Weighted clusters for the SU(4) Heisenberg model on the simplex-decorated martini lattice, J = (1, 1, 1, 1, 1)

SU(4) spins, each with four colours, sit on the infinite martini lattice with every site replaced by a fully connected group of sites, one for each of its bonds. Its 2D cell has twelve sites (A1 to A3, B1 to B6, C1 to C3), and C2(0,−1) is C2 shifted by (0,−1) cells. Each cell's 18 bonds form five symmetry classes:
class 1, J₁ = 1: A1–B1, A1–B3, A2–B2, A2–B4, A3–B5, A3–B6 (making three-site paths)
class 2, J₂ = 1: B1–B3, B2–B4, B5–B6 (making dimers)
class 3, J₃ = 1: C1–C2, C1–C3, C2–C3 (making triangles)
class 4, J₄ = 1: B1–B2, B3–B5, B4–B6 (making dimers)
class 5, J₅ = 1: A1–C2(0,−1), A2–C1, A3–C3(−1,0) (making dimers)
H = Σ J Pᵢⱼ counts each bond once. Pᵢⱼ swaps two sites' colours. Bound the ground-state energy per site, e.

Bounds are rounded outwards (lower ones down, upper ones up). Gaps and percentages come from the printed numbers.

Let p₁, p₂, p₃, p₄, p₅ be the means of ⟨P⟩ over each class. Then e = 0.5 p₁ + 0.25 p₂ + 0.25 p₃ + 0.25 p₄ + 0.25 p₅. The contents of Young diagrams with at most four rows show p₁ ≥ −1 on a bond, p₂ ≥ −1 on a bond, p₃ ≥ −1 on a bond, p₄ ≥ −1 on a bond and p₅ ≥ −1 on a bond. Multiplying by 0.5, 0.25, 0.25, 0.25 and 0.25 and summing gives e ≥ −1.5000.

Any state bounds e from above. These repeat a unit along the given cell vectors, perhaps with commuting or disjoint gates on top, so that interval arithmetic can evaluate them on the infinite lattice.
optimized unit | repeated by | e ≤
twelve unentangled spins | (1,0) (0,1) | 10⁻⁶
one 8-site and one 4-site cluster | (1,0) (0,1) | −0.9477
one 8-site and one 4-site cluster joined by three 2-site gates | (1,0) (0,1) | −0.9750

For Anderson's cluster bound, spread one cell's total couplings, 6 for p₁, 3 for p₂, 3 for p₃, 3 for p₄ and 3 for p₅, over the matching terms in a cluster, to make an operator W. Averaged over its symmetry copies, ⟨W⟩ = 12e in the ground state, so e ≥ λ/12 for its lowest eigenvalue λ. The weights can be tuned, and other terms added with weights that cancel over equivalent places, since neither changes that average. These are three of 16 clusters tried with tuned weights, each the best trade-off of bound and simplicity in its size range, except II, picked as a weaker contrast:
I, A1 with its three neighbours and four further sites: A1, C2(0,−1), B1, B3, C1(0,−1), C3(0,−1), B2, B5
II, a class-1 bond with its three neighbours and three further sites: A1, B1, B3, C2(0,−1), B2, B5, C1(0,−1), A2
III, A1 with its three neighbours and six further sites: A1, C2(0,−1), B1, B3, C1(0,−1), C3(0,−1), B2, B5, B4, B6

The table has certified lower bounds on e, with the number of free weights in brackets. The gap is from a row's best bound to the best trial state's energy, relative to 1.3500, that state's depth below the infinite-temperature energy 0.375.
cluster | sites | bonds by class | equal weights | tuned weights | added pair terms | added three-site terms | gap | seconds
I | 8 | 2+1+3+2+1 | −1.1786 | −1.1594 (1) | none free | none free | 14% | 0.5
II | 8 | 3+1+1+2+1 | −1.1941 | −1.1769 (3) | −1.1744 (9) | −1.1741 (19) | 15% | 1
III | 10 | 2+3+3+3+1 | −1.1709 | −1.1298 (3) | −1.1260 (6) | not run | 11% | 3
On III, tuned weights close 21% of the gap from −1.1709 and added pair terms 1.9%.

Number the sites of III from 1 to 10. Each row's terms share its weight evenly.
for | terms | equal weight | mean in a ground state of that W | tuned weight
p₁ | 1–3, 1–4 | 6 | −0.935 | 6
p₂ | 3–4 | 1 | −0.863 | 1.3
p₂ | 7–9, 8–10 | 2 | −0.966 | 1.7
p₃ | 2–5, 2–6 | 2 | −0.501 | 3.5
p₃ | 5–6 | 1 | −1.000 | −0.5
p₄ | 3–7, 4–8 | 2 | −0.160 | 2.9
p₄ | 9–10 | 1 | −0.996 | 0.1
p₅ | 1–2 | 3 | −0.776 | 3
Equal weights let p₄ be −0.996 on 9–10 but −0.160 on the equivalent 3–7. Tuning gives these two terms the weights 0.10 and 1.5, and both means become −0.597 in a mixture of the tuned W's lowest states. For the Young diagrams [3,3,3,1], [3,3,2,2], [4,3,2,1], [4,2,2,2], [5,3,1,1], W's lowest levels are −13.5625, −13.5299, −13.3969, −13.3435, −13.0188, and no other sector goes below the least of them. With these rounded weights, interval Cholesky factorization proves W ≥ −13.5626, so e ≥ −1.1303. The table's −1.1298 comes from a separate certificate, with the weights tuned to seven decimals.

That optimum still tells apart operators that the lattice makes equivalent. Added terms equalize the set below, the best of up to four tried, using one of the three further free weights.
added terms | mean beforehand | weight
P on 3–10, 4–9 | 0.424 | −0.31
P on 7–8 | 0.607 | 0.31
The eight earlier weights are now 6, 1.62, 1.38, 3.43, −0.43, 2.89, 0.11, 3. With this rounding, W ≥ −13.5162, so e ≥ −1.1264, a gain of 0.0039. The table's −1.1260 comes from a separate certificate, with all six free weights tuned to seven decimals.

The best lower bound is the table's entry for III with added pair terms, whose certificate isn't printed. So −1.1260 ≤ e ≤ −0.9750, which is 0.9750 to 1.1260 below the unentangled state's 0.
uncertified mean | optimum of cluster III | best trial state | difference × coefficient in e
p₁ | −0.8786 | −0.6993 | 0.0897
p₂ | −0.8544 | −0.7912 | 0.0158
p₃ | −0.8567 | −0.9456 | −0.0222
p₄ | −0.5633 | −0.5717 | −0.0021
p₅ | −0.4723 | −0.1930 | 0.0698
The last column adds up to 0.1510, which is cluster III's gap.

Retuning cluster I, without added terms, at other values of J₂ gives these bounds, beside some of its uncertified means:
J₂ | e ≥ | p₂
0.25 | −0.9916 | −0.80
0.5 | −1.0445 | −0.88
0.75 | −1.1010 | −0.92
1.25 | −1.2190 | −0.96
1.5 | −1.2793 | −0.97
2 | −1.4012 | −0.98
Used as a trial state at another J₂, the original ground state has energy e + (0.25 p₂)(J₂ − 1), which can't be below that row's bound. Since e ≤ −0.9750, J₂ = 0.25 gives p₂ ≤ (−0.9916 + 0.9750)/(−0.1875) ≤ 0.089.